Raising a lower bound one three-body moment at a time: two B–C σ bonds and one empty orbital of the molecule C₂H₈BN (SMILES CBCN) with its C1–B bond stretched to 1.80 Å

The molecule C₂H₈BN (SMILES CBCN, with its heavy atoms numbered from the left), with its C1–B bond stretched from 1.57 to 1.80 Å. Bond lengths in Å: B–C3 1.58. We keep 4 electrons in 5 delocalized RHF/6-31G orbitals, named by their main parts, and freeze the other 28. Filled in the mean field: 1 = σ(B–C3) + σ(C1–B), 2 = σ(B–C3) − σ(C1–B). Empty: 3 = p(B), 4 = σ*(C1–B), 5 = σ*(B–C3).

Let a_p and b_p remove an up and a down electron from orbital p, and E_pq = a_p†a_q + b_p†b_q. Then H = Σ h_pq E_pq + ½ Σ (pq|rs) (E_pq E_rs − δ_qr E_ps) is defined by these rounded integrals, with h_pq = h_qp and (pq|rs) = (qp|rs) = (rs|pq). Any others are set to zero. That can drop small repulsion integrals. With that and the rounding, this H is only a model of the active space. Energies are in millihartree.
h11 = −1975, h22 = −1731, h33 = −1370, h44 = −1155, h55 = −1040, h12 = −20, h14 = 74, h15 = −68, h24 = −84, h25 = 5, h45 = 42
(11|11) = 576, (11|22) = 399, (11|33) = 414, (11|44) = 388, (11|55) = 538, (22|22) = 508, (22|33) = 379, (22|44) = 502, (22|55) = 372, (33|33) = 485, (33|44) = 404, (33|55) = 418, (44|44) = 538, (44|55) = 366, (55|55) = 552
(12|12) = 93, (13|13) = 36, (14|14) = 36, (15|15) = 104, (23|23) = 14, (24|24) = 116, (25|25) = 39, (34|34) = 32, (35|35) = 29, (45|45) = 24
(11|12) = 83, (11|14) = −25, (11|15) = −12, (11|24) = 61, (11|25) = −30, (11|45) = −34, (22|12) = −63, (22|14) = −3, (22|15) = 29, (22|24) = −30, (22|25) = 16, (22|45) = 6, (33|12) = 5, (33|14) = −43, (33|15) = 65, (33|24) = 74, (33|25) = 31, (33|45) = 3, (44|12) = −77, (44|14) = −16, (44|15) = 59, (44|24) = −28, (44|25) = 26, (44|45) = 5, (55|12) = 91, (55|14) = −19, (55|15) = −23, (55|24) = 80, (55|25) = −21, (55|45) = −19
(12|14) = 8, (12|15) = −39, (12|24) = 44, (12|25) = −21, (12|45) = −8, (13|23) = −8, (13|34) = −25, (13|35) = 28, (14|15) = −26, (14|24) = −43, (14|25) = −5, (14|45) = 11, (15|24) = 11, (15|25) = 48, (15|45) = 10, (23|34) = 18, (24|25) = 12, (24|45) = 2, (25|45) = 23, (34|35) = −13

E₀ is the lowest energy of this finite-basis H for N↑ = 2 up and N↓ = 2 down electrons. Write u_p = a_p†a_p and d_p = b_p†b_p for the occupations. ⟨H⟩ is linear in the moments, the expectation values of normal-ordered products, which make up the reduced density matrices (RDMs). As H is real, we can take the state to be real, so that a product and its adjoint have the same moment. We also average every state over exchanging up and down, so that ⟨d1⟩ = ⟨u1⟩ and so on. Minimizing ⟨H⟩ over all values of the moments that meet a chosen set of necessary conditions is a semidefinite program, and gives a lower bound (the variational 2-RDM method, or bootstrap).

The N-representability conditions that we impose are:
- Sum rules: ⟨(N↑ − 2)X⟩ = ⟨(N↓ − 2)X⟩ = 0, where X is 1, a_p†a_q or b_p†b_q.
- Products of occupations have the moments of some probability distribution over determinants. Any other moment has the box bounds ±0.5.
- The square O†O has ⟨O†O⟩ ≥ 0 for every real combination O of the operators in a chosen basis, so that their moment matrix ⟨A†B⟩ is positive semidefinite. It has a block for each way of changing N↑ and N↓, up to exchanging them: a†a (with b†b and 1), a†b, aa, ba, a†a†, a†b†, a and a†. Complete blocks give the P (pair), Q (hole pair) and G (particle–hole) conditions.

This H is small enough to diagonalize, so we do that first. To make a trial state, we take the main kets of the exact lowest state, and optimize and round their amplitudes. This trial state, which we don't normalize, gives an upper bound. In its kets, pq creates the singlet pair a_p†b_q† + a_q†b_p†, and pp creates a_p†b_p†.
ψ = 500|11 22⟩ − 46|11 44⟩ − 28|22 55⟩ − 16|12 44⟩ + 15|12 55⟩ − 14|22 33⟩ − 11|11 55⟩ − 10|22 44⟩ + 8|22 45⟩ − 4|11 33⟩ − 4|11 45⟩ − 4|12 33⟩ + 4|44 55⟩ − 3|15 24⟩
Its energy is U ≈ −4944.220, and its correlation energy, counted from its first ket, is 26. The orbitals hold 1.99, 1.98, 0.00, 0.02 and 0.01 electrons. By the gap we mean U minus the lower bound, and by a gain or loss a rise or fall of the lower bound.

Let T be a product that moves one or two electrons, and let Π project on a pattern of occupations of some spin orbitals that T leaves alone, its spectators. The Cauchy–Schwarz inequality gives |⟨ΠT⟩| ≤ √(⟨ΠT†T⟩⟨ΠTT†⟩), which is the condition from a 2×2 moment matrix. For T = a1†a2, say, T†T = u2(1 − u1) and TT† = u1(1 − u2). So the right side has the probabilities of the determinants that ΠT acts on and leads to, and our distribution gives both. With one spectator for a T that moves two electrons, or two for a T that moves one, the left sides for all the patterns share a single new three-body moment z: the average of T times the spectators' occupations. Each confines z to an interval, and if the intervals don't meet, the minimizer is ruled out.

We start with these operators in the basis:
Complete blocks: aa, ba, a†a†, a†b†
The bound is then −4959.03.

At each step we add one three-body moment with its inequalities. A candidate's conflict is the highest lower end of its intervals minus the lowest upper end, which is never positive in a true state. We work it out for every new moment whose patterns can all occur. Where it is positive, we shortlist the moments with the largest conflicts, the best by a cheap score that uses ψ, and a few at random. We try each candidate by solving again, and keep the best. Those that we show or work through are picked afterwards: the winner, and a random sample of the others. Choices are made before rounding, and ties or very near ties are broken arbitrarily. Gains, losses and computed bounds follow from the rounded gaps, so a very small gain or loss shows as zero. Moments, matrix entries, weights and other diagnostics are each rounded from unrounded values, so they can disagree in the last digits, or show as zero when small. Numbers are computed in floating point unless they are called proved. Proved bounds are rounded outwards, and the windows between them come from the printed numbers, as do percentages. By the minimizer we mean the optimal moments, taken near their analytic centre if they aren't unique.

Step 1. The gap is 14.81. We try 16 candidates, and show 7.
The off-diagonal moments that lower the minimizer's energy most, relative to ψ, are ⟨a1†a2†a5a4⟩ = 0.11 (0.01 in ψ; coefficient −64 in ⟨H⟩, counting every term with this moment), ⟨a1†b1†b5a5⟩ = −0.076 (−0.056 in ψ; coefficient 208 in ⟨H⟩), ⟨a1†b2†b5a5⟩ = −0.050 (−0.030 in ψ; coefficient 192 in ⟨H⟩) and ⟨a1†b1†b5a4⟩ = 0.05 (0.02 in ψ; coefficient −104 in ⟨H⟩).
The minimizer's likeliest determinants, leaving out mirror images, have these probabilities (and in ψ): u1u2d1d2 0.99 (0.98), u4u5d4d5 0.012 (0.0001), u1u3d1d3 0.0010 (0.0001), u3u4d3d4 0.0006 (0.0000).
(a) Take T = a1†a2†a5a4 and z = ⟨d1T⟩. The minimizer has ⟨T⟩ = 0.110 (0.01 in ψ; coefficient −64 in ⟨H⟩).
For d1 = 1, |z| ≤ √(0 × 0.99) = 0.000.
For d1 = 0, |⟨T⟩ − z| ≤ √(0.012 × 0) = 0.000, so 0.110 ≤ z ≤ 0.110.
The conflict is 0.110, and adding z gains 5.59.
(b) Take T = a1†b1†b2a2 and z = ⟨u5T⟩. The minimizer has ⟨T⟩ = 0.00156 (0.0030 in ψ; coefficient 186 in ⟨H⟩).
For u5 = 1, |z| ≤ √(0.000022 × 0.000018) = 0.00002.
For u5 = 0, |⟨T⟩ − z| ≤ √(0.000123 × 0.00108) = 0.00036, so 0.00120 ≤ z ≤ 0.00192.
The conflict is 0.00118, and adding z gains 0.06.
Other candidates:
T | spectators | conflict | gain
a1†a2†a5a4 | d4 | 0.11 | 5.38
a1†b1†b5a5 | u4 | 0.067 | 2.01
a1†b2†b4a5 | u4 | 0.084 | 3.41
a1†b2†b4a5 | d5 | 0.084 | 3.35
a2†b2†b4a4 | u1 | 0.085 | 2.90
We keep T = a1†a2†a5a4 with spectator d1.

Step 2. The gap is 9.22. We try 15 candidates, and show 9.
(a) Take T = a1†b1†b5a4 and z = ⟨d4T⟩. The minimizer has ⟨T⟩ = 0.045 (0.016 in ψ; coefficient −104 in ⟨H⟩).
For d4 = 1, |z| ≤ √(0.0087 × 0) = 0.000.
For d4 = 0, |⟨T⟩ − z| ≤ √(0 × 0.99) = 0.000, so 0.045 ≤ z ≤ 0.045.
The conflict is 0.045, and adding z gains 1.22.
(b) Take T = a1†b2†b4a5 and z = ⟨d5T⟩. The minimizer has ⟨T⟩ = −0.073 (−0.01 in ψ; coefficient 44 in ⟨H⟩).
For d5 = 1, |z| ≤ √(0.0087 × 0) = 0.000.
For d5 = 0, |⟨T⟩ − z| ≤ √(0.00058 × 0.99) = 0.024, so −0.097 ≤ z ≤ −0.049.
The conflict is 0.049, and adding z gains 1.46.
Other candidates:
T | spectators | conflict | gain
a1†b1†b5a4 | u2 | 0.042 | 1.05
a1†b1†b5a5 | u2 | 0.047 | 0.73
a1†b1†b5a5 | u4 | 0.045 | 0.68
a1†b2†b4a4 | u2 | 0.037 | 0.51
a1†b2†b4a5 | u4 | 0.073 | 2.01
a2†b2†b4a4 | u1 | 0.051 | 1.44
a1†b4†b1a5 | u2 | 0.00057 | 0.02
We keep T = a1†b2†b4a5 with spectator u4.

Step 3. The gap is 7.21. We try 15 candidates, and show 9.
Off the diagonal, the energy is lowered most by ⟨a1†b1†b5a4⟩ = 0.044 (0.016 in ψ; coefficient −104 in ⟨H⟩), ⟨a2†a4⟩ = 0.008 (0.000 in ψ; coefficient −336 in ⟨H⟩), ⟨a1†b2†b5a5⟩ = −0.039 (−0.030 in ψ; coefficient 192 in ⟨H⟩) and ⟨a2†b2†b5a4⟩ = −0.039 (−0.008 in ψ; coefficient 48 in ⟨H⟩).
(a) Take T = a1†b2†b4a4 and z = ⟨d1T⟩. The minimizer has ⟨T⟩ = 0.0392 (0.032 in ψ; coefficient −172 in ⟨H⟩).
For d1 = 1, |z| ≤ √(0.000478 × 0.982) = 0.0217.
For d1 = 0, |⟨T⟩ − z| ≤ √(0.0042 × 0.000013) = 0.0002, so 0.0390 ≤ z ≤ 0.0394.
The conflict is 0.0173, and adding z gains 0.18.
(b) Take T = a1†b2†b5a5 and z = ⟨d4T⟩. The minimizer has ⟨T⟩ = −0.0392 (−0.030 in ψ; coefficient 192 in ⟨H⟩).
For d4 = 1, |z| ≤ √(0.0041 × 0) = 0.0000.
For d4 = 0, |⟨T⟩ − z| ≤ √(0.000713 × 0.982) = 0.0265, so −0.0657 ≤ z ≤ −0.0127.
The conflict is 0.0127, and adding z gains 0.10.
Other candidates:
T | spectators | conflict | gain
a2†a4 | d1, d2 | 0.0059 | 0.02
a4†a5 | d2, d5 | 0.00091 | 0.03
a1†b1†b3a3 | u2 | 0.022 | 0.12
a1†b1†b5a4 | u2 | 0.042 | 1.10
a1†b1†b5a4 | u5 | 0.044 | 1.11
a1†b2†b5a5 | d1 | 0.020 | 0.34
a1†b3†b5a3 | u2 | 0.00054 | 0.06
We keep T = a1†b1†b5a4 with spectator u5.

Step 4. The gap is 6.10. We try 15 candidates, and show 7.
The minimizer's likeliest determinants, leaving out mirror images, have these probabilities (and in ψ): u1u2d1d2 0.98 (0.98), u1u4d1d4 0.0075 (0.0083), u4u5d4d5 0.0025 (0.0001), u2u5d2d5 0.0018 (0.0031), u1u5d4d5 0.0009 (0.0000), u2u4d2d4 0.0009 (0.0004), u1u3d1d3 0.0008 (0.0001).
(a) Take T = a1†b2†b4a4 and z = ⟨d5T⟩. The minimizer has ⟨T⟩ = 0.036 (0.032 in ψ; coefficient −172 in ⟨H⟩).
For d5 = 1, |z| ≤ √(0.0028 × 0) = 0.000.
For d5 = 0, |⟨T⟩ − z| ≤ √(0.00022 × 0.98) = 0.015, so 0.021 ≤ z ≤ 0.051.
The conflict is 0.021, and adding z gains 0.05.
(b) Take T = a2†b2†b5a4 and z = ⟨u1T⟩. The minimizer has ⟨T⟩ = −0.047 (−0.01 in ψ; coefficient 48 in ⟨H⟩).
For u1 = 1, |z| ≤ √(0 × 0.98) = 0.000.
For u1 = 0, |⟨T⟩ − z| ≤ √(0.0042 × 0.00015) = 0.001, so −0.048 ≤ z ≤ −0.046.
The conflict is 0.046, and adding z gains 0.43.
Other candidates:
T | spectators | conflict | gain
a1†b1†b5a5 | u2 | 0.010 | 0.07
a1†b2†b4a4 | u2 | 0.018 | 0.12
a1†b2†b5a5 | u2 | 0.015 | 0.07
a1†b2†b5a5 | u4 | 0.015 | 0.03
a2†b2†b5a4 | u5 | 0.020 | 0.19
We keep T = a2†b2†b5a4 with spectator u1.

Step 5. The gap is 5.67. We try 15 candidates, and show 10.
Off the diagonal, the energy is lowered most by ⟨a1†a2†a5a4⟩ = 0.037 (0.006 in ψ; coefficient −64 in ⟨H⟩), ⟨a2†a4⟩ = 0.005 (0.000 in ψ; coefficient −336 in ⟨H⟩), ⟨a1†b1†b5a4⟩ = 0.031 (0.016 in ψ; coefficient −104 in ⟨H⟩) and ⟨a1†a5⟩ = 0.005 (0.000 in ψ; coefficient −272 in ⟨H⟩).
(a) Take T = a1†b1†b3a3 and z = ⟨u2T⟩. The minimizer has ⟨T⟩ = −0.044 (−0.028 in ψ; coefficient 72 in ⟨H⟩).
For u2 = 1, |z| ≤ √(0.000049 × 0.98) = 0.007.
For u2 = 0, |⟨T⟩ − z| ≤ √(0.0013 × 0.0068) = 0.003, so −0.047 ≤ z ≤ −0.041.
The conflict is 0.034, and adding z gains 0.33.
(b) Take T = a1†b2†b5a2 and z = ⟨u5T⟩. The minimizer has ⟨T⟩ = −0.00133 (0.0000 in ψ; coefficient −84 in ⟨H⟩).
For u5 = 1, |z| ≤ √(0.0010 × 0.0000016) = 0.00004.
For u5 = 0, |⟨T⟩ − z| ≤ √(0.00073 × 0.0000024) = 0.00004, so −0.00137 ≤ z ≤ −0.00129.
The conflict is 0.00125, and adding z gains 0.01.
Other candidates:
T | spectators | conflict | gain
a1†a4 | u3, d1 | 0.00087 | 0.07
a1†a5 | u2, d1 | 0.0071 | 0.01
a1†a5 | u4, d1 | 0.0079 | 0.01
a1†a5 | d4, d5 | 0.0063 | 0.02
a1†b1†b3a3 | u4 | 0.016 | 0.08
a1†b1†b3a3 | u5 | 0.017 | 0.18
a1†b2†b3a3 | d1 | 0.015 | 0.03
a2†b2†b5a4 | d1 | 0.012 | 0.06
We keep T = a1†b1†b3a3 with spectator u2.

Step 6. The gap is 5.34. We try 17 candidates, and show 8.
(a) Take T = a1†a2 and z = ⟨d4d5T⟩. The minimizer has ⟨T⟩ = 0.0015 (0.00155 in ψ; coefficient −80 in ⟨H⟩), ⟨d4T⟩ = 0.0045 (0.0035 in ψ; coefficient −308 in ⟨H⟩) and ⟨d5T⟩ = −0.0025 (−0.00220 in ψ; coefficient 364 in ⟨H⟩).
For d4 = 1 and d5 = 1, |z| ≤ √(0.0021 × 0.00163) = 0.0019.
For d4 = 1 and d5 = 0, |⟨d4T⟩ − z| ≤ √(0.00018 × 0.0078) = 0.0012, so 0.0033 ≤ z ≤ 0.0057.
For d4 = 0 and d5 = 1, |⟨d5T⟩ − z| ≤ √(0.0018 × 0.000015) = 0.0002, so −0.0027 ≤ z ≤ −0.0023.
For d4 = 0 and d5 = 0, |⟨T⟩ − ⟨d4T⟩ − ⟨d5T⟩ + z| ≤ √(0.0011 × 0.00015) = 0.0004, so 0.0001 ≤ z ≤ 0.0009.
The conflict is 0.0056, and adding z gains 0.47.
(b) Take T = a4†a5 and z = ⟨u3d1T⟩. The minimizer has ⟨T⟩ = 0.0001 (−0.0003 in ψ; coefficient 168 in ⟨H⟩), ⟨d1T⟩ = −0.0023 (0.0007 in ψ; coefficient −136 in ⟨H⟩) and ⟨u3T⟩ = −0.0002 (0.00000 in ψ; coefficient 64 in ⟨H⟩).
For u3 = 1 and d1 = 1, |z| ≤ √(0 × 0) = 0.0000.
For u3 = 1 and d1 = 0, |⟨u3T⟩ − z| ≤ √(0.00047 × 0.00012) = 0.0002, so −0.0004 ≤ z ≤ 0.0000.
For u3 = 0 and d1 = 1, |⟨d1T⟩ − z| ≤ √(0.000016 × 0.0078) = 0.0004, so −0.0027 ≤ z ≤ −0.0019.
For u3 = 0 and d1 = 0, |⟨T⟩ − ⟨d1T⟩ − ⟨u3T⟩ + z| ≤ √(0.0037 × 0.00198) = 0.0027, so −0.0053 ≤ z ≤ 0.0001.
The conflict is 0.0019, and adding z gains 0.01.
Other candidates:
T | spectators | conflict | gain
a1†a4 | u2, d4 | 0.0036 | 0.02
a1†a5 | u2, d5 | 0.0068 | 0.01
a1†a5 | d1, d2 | 0.0048 | 0.00
a2†a5 | u1, d1 | 0.0071 | 0.00
a2†a5 | u4, d1 | 0.0064 | 0.00
a1†b4†b1a4 | u3 | 0.0033 | 0.02
We keep T = a1†a2 with spectators d4 and d5.

Step 7. The gap is 4.87. We try 15 candidates, and show 10.
Off the diagonal, the energy is lowered most by ⟨a2†a4⟩ = 0.007 (0.000 in ψ; coefficient −336 in ⟨H⟩), ⟨a1†a2†a5a4⟩ = 0.033 (0.006 in ψ; coefficient −64 in ⟨H⟩), ⟨a1†a4⟩ = −0.005 (0.000 in ψ; coefficient 296 in ⟨H⟩) and ⟨a1†b1†b5a4⟩ = 0.028 (0.016 in ψ; coefficient −104 in ⟨H⟩).
The minimizer's likeliest determinants, leaving out mirror images, have these probabilities (and in ψ): u1u2d1d2 0.98 (0.98), u1u4d1d4 0.0069 (0.0083), u2u5d2d5 0.0024 (0.0031), u4u5d4d5 0.0013 (0.0001), u2u3d2d3 0.0011 (0.0008), u1u4d4d5 0.0008 (0.0000), u1u4d2d4 0.0005 (0.0010).
Take T = a1†b2†b3a3 and z = ⟨u2T⟩. The minimizer has ⟨T⟩ = 0.021 (0.008 in ψ; coefficient −32 in ⟨H⟩).
For u2 = 1, |z| ≤ √(0 × 0.98) = 0.000.
For u2 = 0, |⟨T⟩ − z| ≤ √(0.0011 × 0.0010) = 0.001, so 0.020 ≤ z ≤ 0.022.
The conflict is 0.020, and adding z gains 0.17.
Other candidates:
T | spectators | conflict | gain
a2†a4 | u5, d2 | 0.0018 | 0.02
a2†a4 | d1, d2 | 0.0051 | 0.01
a2†a4 | d4, d5 | 0.0060 | 0.02
a1†b1†b5a4 | u2 | 0.011 | 0.15
a1†b1†b5a4 | d2 | 0.0085 | 0.03
a1†b1†b5a5 | u2 | 0.0052 | 0.01
a1†b1†b5a5 | u4 | 0.0053 | 0.01
a1†b2†b3a3 | d1 | 0.020 | 0.17
a1†b2†b4a5 | u2 | 0.011 | 0.16
We keep T = a1†b2†b3a3 with spectator u2.

Step 8. The gap is 4.70. We try 18 candidates, and show 7.
(a) Take T = a1†a5 and z = ⟨d1d2T⟩. The minimizer has ⟨T⟩ = 0.0046 (0.000 in ψ; coefficient −272 in ⟨H⟩), ⟨d1T⟩ = 0.0049 (0.000 in ψ; coefficient −48 in ⟨H⟩) and ⟨d2T⟩ = 0.0056 (0.000 in ψ; coefficient 116 in ⟨H⟩).
For d1 = 1 and d2 = 1, |z| ≤ √(0 × 0.98) = 0.0000.
For d1 = 1 and d2 = 0, |⟨d1T⟩ − z| ≤ √(0.00153 × 0.0073) = 0.0033, so 0.0016 ≤ z ≤ 0.0082.
For d1 = 0 and d2 = 1, |⟨d2T⟩ − z| ≤ √(0.0032 × 0.00050) = 0.0013, so 0.0043 ≤ z ≤ 0.0069.
For d1 = 0 and d2 = 0, |⟨T⟩ − ⟨d1T⟩ − ⟨d2T⟩ + z| ≤ √(0.0019 × 0.00076) = 0.0012, so 0.0047 ≤ z ≤ 0.0071.
The conflict is 0.0047, and adding z gains 0.00.
(b) Take T = a1†b1†b5a4 and z = ⟨u2T⟩. The minimizer has ⟨T⟩ = 0.0279 (0.016 in ψ; coefficient −104 in ⟨H⟩).
For u2 = 1, |z| ≤ √(0.000449 × 0.981) = 0.0210.
For u2 = 0, |⟨T⟩ − z| ≤ √(0.0019 × 0.0000015) = 0.0001, so 0.0278 ≤ z ≤ 0.0280.
The conflict is 0.0068, and adding z gains 0.08.
Other candidates:
T | spectators | conflict | gain
a2†a4 | d4, d5 | 0.0061 | 0.00
a1†b1†b2a2 | u4 | 0.00025 | 0.00
a1†b1†b5a5 | u4 | 0.0052 | 0.00
a1†b2†b4a4 | u2 | 0.0048 | 0.00
a1†b4†b1a5 | u2 | 0.0016 | 0.04
We keep T = a1†b1†b5a4 with spectator u2.

With 8 three-body moments, the bound is −4948.84 and the gap is 4.62. We stop here, because our limited search finds no candidate that gains much, though a wider one might. This is what each of the earlier moments is now worth:
T | spectators | gain when added | loss if removed now
a1†a2†a5a4 | d1 | 5.59 | 3.39
a1†b2†b4a5 | u4 | 2.01 | 2.29
a1†b1†b5a4 | u5 | 1.11 | 0.02
a2†b2†b5a4 | u1 | 0.43 | 0.49
a1†b1†b3a3 | u2 | 0.33 | 0.49
a1†a2 | d4, d5 | 0.47 | 0.64
a1†b2†b3a3 | u2 | 0.17 | 0.10
For comparison, complete P, Q and G conditions with our distribution over determinants but none of these inequalities would leave a gap of 1.177. Adding the T1 and T2 conditions as well, ⟨O†O + OO†⟩ ≥ 0 for every cubic O, would leave 0.120.

The sum-of-squares certificate for the conditions that we chose, rounded to rational numbers and verified in exact arithmetic, proves E₀ ≥ −4948.85.

With the trial state, we have proved −4948.85 ≤ E₀ ≤ −4944.21, a window of 4.64, or 18% of ψ's correlation energy. Our earlier diagonalization gave E₀ ≈ −4944.34, so the lower bound is off by 4.51 and the upper by 0.13.